Four protons and six neutrons in the 0f7/2 shell with J = 0 and J = 1 pairing: bounds on the lowest I = 7, T = 1 level

Four protons and six neutrons occupy one j = 7/2 orbit, a finite basis of 16 states, as in the simplest model of ⁵⁰Cr on a ⁴⁰Ca core. In MeV,
H = −n₀ − n₁,
where n_J counts the pairs of angular momentum J = 0, …, 7 (isospin 1 for even J, 0 for odd). Bound E, the lowest of the eleven levels with total spin I = 7 and isospin T = 1.

Bounds are rounded outwards (lower ones down, upper ones up). Gaps and percentages come from the printed numbers.

⟨H⟩ depends only on the mean n_J ≥ 0, so minimizing it under any conditions that every state obeys bounds E from below. There are 10·9/2 = 45 pairs, so E ≥ 45·(−1) = −45. Written as a sum over pairs, T² fixes Y = n₀ + n₂ + n₄ + n₆ at T(T + 1)/2 + 3·10·8/8 = 31. Likewise I² fixes X = 2 n₁ + 6 n₂ + 12 n₃ + 20 n₄ + 30 n₅ + 42 n₆ + 56 n₇ at I(I + 1) + 10·8·j(j + 1) = 56 + 1260 = 1316. These sum rules give −18.34, at n₀ = 55/3, n₆ = 38/3 and n₇ = 14.

The square of the rank-k multipole operator (k = 2, …, 7) can't be negative. Recoupled into pairs, it is G_k = 10 + 2 Σ R_k(J) n_J ≥ 0, with R_k(J) = −8(−1)^J{7/2 7/2 J; 7/2 7/2 k} (a 6j symbol). The isovector one (k ≥ 1) is G′_k = 30 + 2 (Σ_(J even) − 3 Σ_(J odd)) R_k(J) n_J ≥ 0. The six holes form pairs too. In a channel of w = 2J + 1 (singlet) or 3(2J + 1) (triplet) states, reordering the operators counts h_J = n_J + w(1 − 2·10/16) ≥ 0 of them, so n₀ ≥ 3/4, n₁ ≥ 3/4, n₂ ≥ 15/4, n₃ ≥ 7/4, n₄ ≥ 27/4, n₅ ≥ 11/4, n₆ ≥ 39/4 and n₇ ≥ 15/4. The SO(5) quasi-spin Casimir gives n₀ = [(10 − v)(12 − v)/4 + t(t + 1) − 2]/8 at seniority v and reduced isospin t. State counting allows (v, t) = (4, 1), (4, 0) and (6, 1), with n₀ = 3/2, 5/4 and 3/4, so n₀ ≤ 3/2.

Of these 22 inequalities the minimum violates 13. Each step imposes the violated one that raises the bound most. Only the closest runners-up are named, and bounds come from the unrounded minima.
1. G₃ = 10 − (462 n₀ + 286 n₁ + 22 n₂ − 186 n₃ − 202 n₄ + 6 n₅ + 238 n₆ − 98 n₇)/231 is −304/9 there. Imposing G₃ ≥ 0 gives E ≥ −11.00, at n₀ = 11, n₄ = 14, n₆ = 6 and n₇ = 14. In its place, G₅ (which was −29) would give −14.40, n₀ ≤ 3/2 would give −14.60 and G′₇ (which was −6.7) would give −14.67.
2. G₅ = 10 − (6006 n₀ + 286 n₁ − 3146 n₂ + 78 n₃ + 2678 n₄ − 2178 n₅ + 742 n₆ − 98 n₇)/3003 is −25.5 there. Imposing G₅ ≥ 0 gives E ≥ −6.48, at n₁ = 311/48, n₂ ≈ 4.40, n₄ ≈ 11.89, n₆ = 647/44 and n₇ = 361/48. In its place, n₀ ≤ 3/2 would give −8.41, n₂ ≥ 15/4 would give −9.23 and G′₁ (which was −64) would give −9.26.
3. Imposing n₃ ≥ 7/4 gives E ≥ −5.68, at n₁ = 545/96, n₂ ≈ 3.98, n₃ = 7/4, n₄ ≈ 11.05, n₆ ≈ 15.97 and n₇ = 631/96. In its place, n₅ ≥ 11/4 would give −5.74.
4. Imposing n₅ ≥ 11/4 gives E ≥ −4.94, at n₁ ≈ 4.93, n₂ ≈ 2.74, n₃ = 7/4, n₄ ≈ 11.66, n₅ = 11/4, n₆ ≈ 16.60 and n₇ ≈ 4.57. In its place, G′₂ (which was −31) would give −5.58.
5. G′₂ = 30 + (210 n₀ − 510 n₁ + 98 n₂ − 30 n₃ − 70 n₄ + 330 n₅ − 70 n₆ − 294 n₇)/105 is −14.9 there. Imposing G′₂ ≥ 0 gives E ≥ −4.89, at n₀ ≈ 2.43, n₁ ≈ 2.45, n₂ ≈ 4.81, n₃ = 7/4, n₄ ≈ 9.71, n₅ = 11/4, n₆ ≈ 14.04 and n₇ ≈ 7.05. In its place, n₂ ≥ 15/4 would give −4.91.
6. Imposing n₀ ≤ 3/2 gives E ≥ −4.64, at n₀ = 3/2, n₁ ≈ 3.13, n₂ ≈ 3.58, n₃ = 7/4, n₄ ≈ 10.68, n₅ ≈ 3.73, n₆ ≈ 15.25 and n₇ ≈ 5.38.
7. Imposing n₂ ≥ 15/4 gives E ≥ −4.60, at n₀ = 3/2, n₁ = 31/10, n₂ = 15/4, n₃ = 7/4, n₄ ≈ 10.55, n₅ ≈ 3.68, n₆ ≈ 15.20 and n₇ = 427/78.
Now all 22 hold, and G₅ and n₅ ≥ 11/4 are no longer tight. The linear program's multipliers give a certificate, in which no term after the first is negative in this sector. Using Σ n_J = 45,
H = −23/5 + (11/80) G₃ + (11/35) h₃ + (1/16) G′₂ + (8/15) (3/2 − n₀) + (1/5) h₂ + (7/30) (Y − 31) + (1/84) (X − 1316) ≥ −23/5.
Leaving out one group at a time, the linear program falls to −5.74 without the odd-rank G_k, to −5.19 without the hole pairs, to −4.91 without the G′_k and to −4.89 without seniority, and can spare the even-rank G_k.

Trial states in this sector bound E from above. One of greatest G₂, with n_J ≈ 1.09, 1.50, 6.71, 2.50, 8.88, 3.70, 14.32, 6.30, gives E ≤ −2.59. The best I = 7, T = 1 vector in 56 determinants (10 ms), with n_J ≈ 1.46, 1.85, 5.08, 2.48, 9.61, 4.05, 14.85, 5.62, gives E ≤ −3.31. The best vector's excess of 1.29 MeV over −4.60 comes from the certificate's terms (multiplier times value in the unrounded state), led by (1/16)·8.62 for G′₂ (42%), (1/5)·1.33 for h₂ (21%), (11/80)·1.68 for G₃ (18%) and (11/35)·0.726 for h₃ (18%).

For O of the form a†a†a† (T1) or a†a†a (T2), the three-body terms of O†O + OO† ≥ 0 cancel, which leaves 37 matrix conditions on the n_J, of size ≤ 8. Step 7 violates twelve, above all T2 at rank 3/2 and isospin 1/2. That one implies −77 n₀ − 96 n₁ + 104 n₂ + 53 n₃ − 19 n₄ + 115 n₅ − 28 n₆ − 22 n₇ ≥ 0, where step 7 has −254, and this cut alone gives −4.06. With all 37, a minimum (uncertified) has n_J ≈ 1.50, 2.18, 5.14, 1.88, 10.02, 3.90, 14.35, 6.04.
conditions | E ≥ | gap | time
sum rules | −18.34 | 1445% | <1 ms
linear program | −4.60 | 124% | 1 ms
+ T1 | −4.60 | 124% | 20 ms
+ T2 | −3.68 | 36% | 40 ms
Gaps to the upper bound are shares of the 1.04 MeV of binding below −2.27, the mean energy of all T = 1 states. So −3.68 ≤ E ≤ −3.31 MeV, with the lower bound from the T2 row, whose own certificate isn't printed.

For 10 nucleons and I = 7, each isospin has its own value of Y, and so its own two lower bounds and upper bound:
T | levels | linear program | + T1, T2 | E ≤
0 | 11 | −5.25 | −4.39 | −3.79
1 | 11 | −4.60 | −3.68 | −3.31
2 | 4 | −3.89 | −3.21 | −2.67
This proves that T = 0 lies lowest, by at least 0.11 MeV.